Exactly solvable pieces for the spin-1 Heisenberg model on the breathing pyrochlore lattice, J = (1, −1/3)

Spins 1 sit on the infinite breathing pyrochlore lattice. Its 3D cell has four sites (A1 to A4), and A2(0,0,1) is A2 shifted by (0,0,1) cells. Each cell's twelve bonds form two symmetry classes:
class 1, J₁ = 1: A1–A2, A1–A3, A1–A4, A2–A3, A2–A4, A3–A4 (making tetrahedra)
class 2, J₂ = −1/3: A1–A2(0,0,1), A1–A3(0,−1,0), A1–A4(−1,0,0), A2–A3(0,−1,−1), A2–A4(−1,0,−1), A3–A4(−1,1,0) (making tetrahedra)
H = Σ J Sᵢ·Sⱼ counts each bond once, with ħ = 1. Bound the ground-state energy per site, e.

Decimal bounds are rounded outwards (lower ones down, upper ones up). Gaps and percentages come from the printed numbers.

Let cₖ be the mean of ⟨S·S⟩ over class k. The classes have 3/2 and 3/2 bonds per site, so e = (3/2)c₁ − (1/2)c₂. An operator inequality on a small piece, averaged over its symmetry copies, constrains c₁ and c₂ in any state. Minimizing e under such constraints gives a lower bound. A piece's sites are numbered as listed, and a sum of spins shares its letter with its quantum number.

Single bonds allow −2 ≤ c₁, c₂ ≤ 1, so e ≥ −7/2, with the optimum c = (−2, 1).

Stars.
(a) On the three-arm star {A1, A2, A3, A4}, K = S₂+S₃+S₄ and T = S₁+K give S₁·K = (1/2)T(T+1) − (1/2)K(K+1) − 1, with minimum −4 at (K, T) = (3, 2) (next −3 at (2, 1), then −2 at (1, 0)). Its three bonds of class 1 give 3c₁ ≥ −4, which the last optimum's −6 violates.
By c₂ ≤ 1 and (a), e = (1/2)(−c₂) + (1/2)(3c₁) ≥ −1/2 − 2 = −5/2, now at c = (−4/3, 1).

Simplices.
(b) On the tetrahedron {A1, A2, A3, A4}, T = S₁+S₂+S₃+S₄ gives S₁·S₂ + S₁·S₃ + S₁·S₄ + S₂·S₃ + S₂·S₄ + S₃·S₄ = (1/2)T(T+1) − 4, with minimum −4 at T = 0 (next −3 at 1, then −1 at 2). Its six bonds of class 1 give 6c₁ ≥ −4, which the last optimum's −8 violates.
By c₂ ≤ 1 and (b), e = (1/2)(−c₂) + (1/4)(6c₁) ≥ −1/2 − 1 = −3/2, now at c = (−2/3, 1).

Complete multipartite pieces.
(c) On the square {A1, A2, A3, A4} (opposite corners first), K = S₁+S₂, L = S₃+S₄ and T = K+L give K·L = (1/2)T(T+1) − (1/2)L(L+1) − (1/2)K(K+1), with minimum −6 at (K, L, T) = (2, 2, 0) (next −5 at (2, 2, 1)). Its four bonds of class 1 give 4c₁ ≥ −6, which the last optimum's −8/3 satisfies.
They gain nothing, as c = (−2/3, 1) still satisfies both inequalities kept for these pieces. The other is 4c₂ ≥ −6, from equal weights on the square {A1, A2(0,0,1), A3(0,−1,0), A4(−1,0,0)} (opposite corners first).

Pieces with weighted inner bonds gain nothing, as c = (−2/3, 1) still satisfies all 46 inequalities kept for these pieces, which aren't listed here.

Trial states give upper bounds.
Put A3 and A4 down and A1 and A2 up, reversing with each step along the first or second axis. Then 4 of 6 and 0 of 6 bonds are antiparallel, so c = (−1/3, 1) and e ≤ −1.
On each antiparallel bond, with i up and j down, now apply exp(−2iθ SˣᵢSʸⱼ), and write s = sin θ, u = cos θ. These gates commute, and a partner of spin S shortens a site's mean spin by u^(2S). Summing 2S over a site's partners gives m = 4. With g = uᵐ⁻¹, a gated bond's ⟨S·S⟩ is multiplied by gᵢgⱼ + s(gᵢ + gⱼ), and any other's by u^(2S) for each partner that its ends don't share:
  c₁ = 1/3 − (2/3)u⁶ − (4/3)su³
  c₂ = u⁸
At s = 0.18, c ≈ (−0.4990, 0.8766) and e ≤ −1.1868.
Or isolate the bonds {A1, A2} and {A3, A4}, repeated in every cell. Rotation-averaged ground states make all other bonds vanish. So e ≤ (−2 × 2)/4 = −1.

Each row keeps the pieces above it, except in the last column. Gaps run from the exact fractions above to the −1.1868 of the gated state, relative to its magnitude.
pieces added | inequalities kept for these pieces (the strongest for each left side) | e ≥ | gap | e ≥ from these and single bonds
single bonds | 4 | −3.5000 | 195% | −3.5000
stars | 7 | −2.5000 | 111% | −2.5000
simplices | 2 | −1.5000 | 26% | −1.5000
complete multipartite pieces | 2 | −1.5000 | 26% | −2.7500
pieces with weighted inner bonds | 46 | −1.5000 | 26% | −1.5000
The last column also rests on:
  9c₁ ≥ −6, from weights 2 (2–3, 2–4, 3–4) and 1 (1–2, 1–3, 1–4) on the tetrahedron {A1, A2, A3, A4}
  for complete multipartite pieces, e = (1/2)(−c₂) + (3/8)(4c₁) ≥ −1/2 − 9/4 = −11/4
  for pieces with weighted inner bonds, e = (1/2)(−c₂) + (1/6)(9c₁) ≥ −1/2 − 1 = −3/2
Of the inequalities kept in all rows together, 52 aren't printed above, as no bound in the table needs them.

So −1.5000 ≤ e ≤ −1.1868. The gated state leaves slack 0.1234 in c₂ ≤ 1 and 1.0060 in (b). Multiplied by 1/2 and 1/4, that is 20% and 80% of the gap of 0.3132. With e ≤ −1.1868, single bonds and the lettered inequalities force −0.667 ≤ c₁ ≤ −0.457; c₂ ≥ 0.373.